An off-centre donor in a parabolic dot

The confinement has ω_x = 1, ω_y = 1 and ω_z = 1. In effective atomic units and without spin, H = ½p² + ½x² + ½y² + ½(z − 1)² − 1/r. Enclose E, the lowest level with L_z = m = 1, in the 3D continuum.

Bounds, including intermediate ones, are rounded outwards (lower ones down, upper ones up). Gaps and percentages come from the printed numbers.

Expanded, H = H₀ − 1/r with H₀ = ½p² + ½ρ² + ½z² − z + 0.5, where ρ² = x² + y². Its transverse frequency is 1. Its spectrum in the sector starts at E₀ = 2·1 + 0.5·1 = 2.5.

Dropping the harmonic terms leaves the Coulomb level n = 2, so E ≥ −1/8. The tangent ½ρ² ≥ 0.9367 − 0.43875/ρ² turns |m| = 1 into 0.35 and n into 1.35, so dropping the well in z, E ≥ 0.6623. Giving 0.145p² to the attraction puts its level n = 2 at −0.125/0.29. Then H₀ − 0.145p² starts at 2.5·√0.71 ≥ 2.1065. Together, E ≥ 1.6754. From above, the trial function r e^(−λr) with nℓ = 2p has ⟨H⟩ = 0.5λ² − 0.5λ + 0.5 + 3.75/λ², and λ = 1.8 gives E ≤ 2.3775.

To prove E ≥ ε, show that H − ε has no negative eigenvalue. For a share t of the kinetic energy, write H − ε = [t(p² + λ²)/2 − 1/r] + W. The bracket is diagonal in the Sturmians, which are Coulomb functions with the common exponent λ and ⟨1/r⟩ = 1. Its entries are tλn − 1, with n = radial nodes + ℓ + 1, so only the first few are negative. If W ≥ 0, then W ≥ WP(PWP)⁻¹PW for any projector P (Aronszajn), and with P on a few Sturmians that leaves a finite matrix. For one function φ, with w = ⟨s, Wφ⟩ on each Sturmian s, the determinant changes sign, so that one negative eigenvalue is lifted, if ⟨φ, Wφ⟩ + Σw²/(tλn − 1) < 0. Sturmians left out of a table have w = 0.

Take t = 0.19, λ = 2.2 and ε = 1.79. Then H₀ − 0.095p² starts at 2.5·√0.81 ≥ 2.2500. That is at least ε + tλ²/2 = 2.2498, so W ≥ 0. For the single Sturmian φ with nℓ = 2p,
  Wφ = [3.564/r − 3.71 + ½ρ² + ½z² − z]φ.
The table has each operator's element between s and φ at λ = 1. By scaling, w is their sum with the weights −3.71/2.2 ≈ −1.6864, 0.5/2.2³ ≈ 0.046957, 0.5/2.2³ ≈ 0.046957 and −1/2.2² ≈ −0.20661, plus 3.564 for s = φ.
s (nℓ) | overlap | ρ² | z² | z | w | tλn − 1 | w²/(tλn − 1)
2p | 2 | 12 | 3 | 0 | 0.8956 | −0.164 | −4.891
3p | −1 | −18 | −9/2 | 0 | 0.6299 | 0.254 | 1.562
3d | 0 | 0 | 0 | 3 | −0.6198 | 0.254 | 1.512
4p | 0 | 18√10/5 | 9√10/10 | 0 | 0.6682 | 0.672 | 0.6644
4d | 0 | 0 | 0 | −√6/2 | 0.2530 | 0.672 | 0.09525
4f | 0 | −8√15/5 | 8√15/5 | 0 | 0 | 0.672 | 0
5p | 0 | −6√5/5 | −3√5/10 | 0 | −0.1575 | 1.09 | 0.02276
5f | 0 | 2√30/5 | −2√30/5 | 0 | 0 | 1.09 | 0
The last column and ⟨φ, Wφ⟩ = 0.8956 add up to −0.14 < 0. That lifts the bracket's only negative entry, so E ≥ 1.79.

Now P takes all Sturmians with n ≤ N. The upper bound is Rayleigh–Ritz's in the same shells, with its own λ, and both are checked in interval arithmetic.
N | functions | λ | t | lower | upper | gap/binding | seconds, given λ
2 | 1 | 2.1 | 0.2 | 1.791 | 2.38 | 0.88 | 0.01
3 | 3 | 2.8 | 0.132 | 1.811 | 2.01 | 0.30 | 0.01
4 | 6 | 2.3 | 0.171 | 1.8230 | 1.885 | 0.093 | 0.01
6 | 15 | 3 | 0.1157 | 1.82970 | 1.8360 | 0.0094 | 0.02
8 | 28 | 3 | 0.1156 | 1.83044 | 1.83102 | 8.7e-4 | 0.03
11 | 55 | 4 | 0.07218 | 1.8306453 | 1.8306514 | 9.1e-6 | 0.04
15 | 105 | 4 | 0.072 | 1.83064668 | 1.83064692 | 3.6e-7 | 0.03
The binding energy obeys 0.66935308 ≤ E₀ − E ≤ 0.66935332, and relative gaps use its lower end. The earlier lower bounds fall short of the best upper one by 292% (free atom), 175% (tangent), 23% (shared kinetic energy) and 6.1% (one-function projection). For a host like GaN (mass 0.22, permittivity 9.5) the energy unit is 66.3 meV, so this level lies about 44.4 meV below E₀.

Keeping only the lowest angular momenta, at N = 8 and the same λ, with t searched afresh:
max ℓ | its weight in ψ at N = 15 (uncertified) | lower | upper
1 | 0.7178 | 1.781 | 2.21
2 | 0.2422 | 1.8272 | 1.903
3 | 0.0363 | 1.8302 | 1.841
4 | 0.0034 | 1.83042 | 1.8320
5 | 2.4e-4 | 1.83043 | 1.83108

The best Ritz function's moments (uncertified), with the first trial's in brackets, are ⟨1/r⟩ ≈ 0.715 (0.900), ⟨ρ²⟩ ≈ 1.77 (1.85), ⟨z²⟩ ≈ 1.10 (0.463) and ⟨z⟩ ≈ 0.788 (0).

Varying the offset, which leaves E₀ the same:
offset | binding at least | at most
0.1 | 0.78960 | 0.78961
0.6 | 0.74348 | 0.74349
1 | 0.66935 | 0.66936
1.3 | 0.60292 | 0.60293

The sector's lowest level of H + gz is concave in g, and its slope is the mean ⟨z⟩. So the chords between lower bounds at ±g and E ≤ 1.83064692 enclose that mean.
g | lower at g | lower at −g | mean ≥ | ≤
0.3 | 2.02761914 | 1.55207734 | 0.65 | 0.93
0.03 | 1.85388000 | 1.80659767 | 0.774 | 0.802
0.003 | 1.83300658 | 1.82827862 | 0.7865 | 0.7895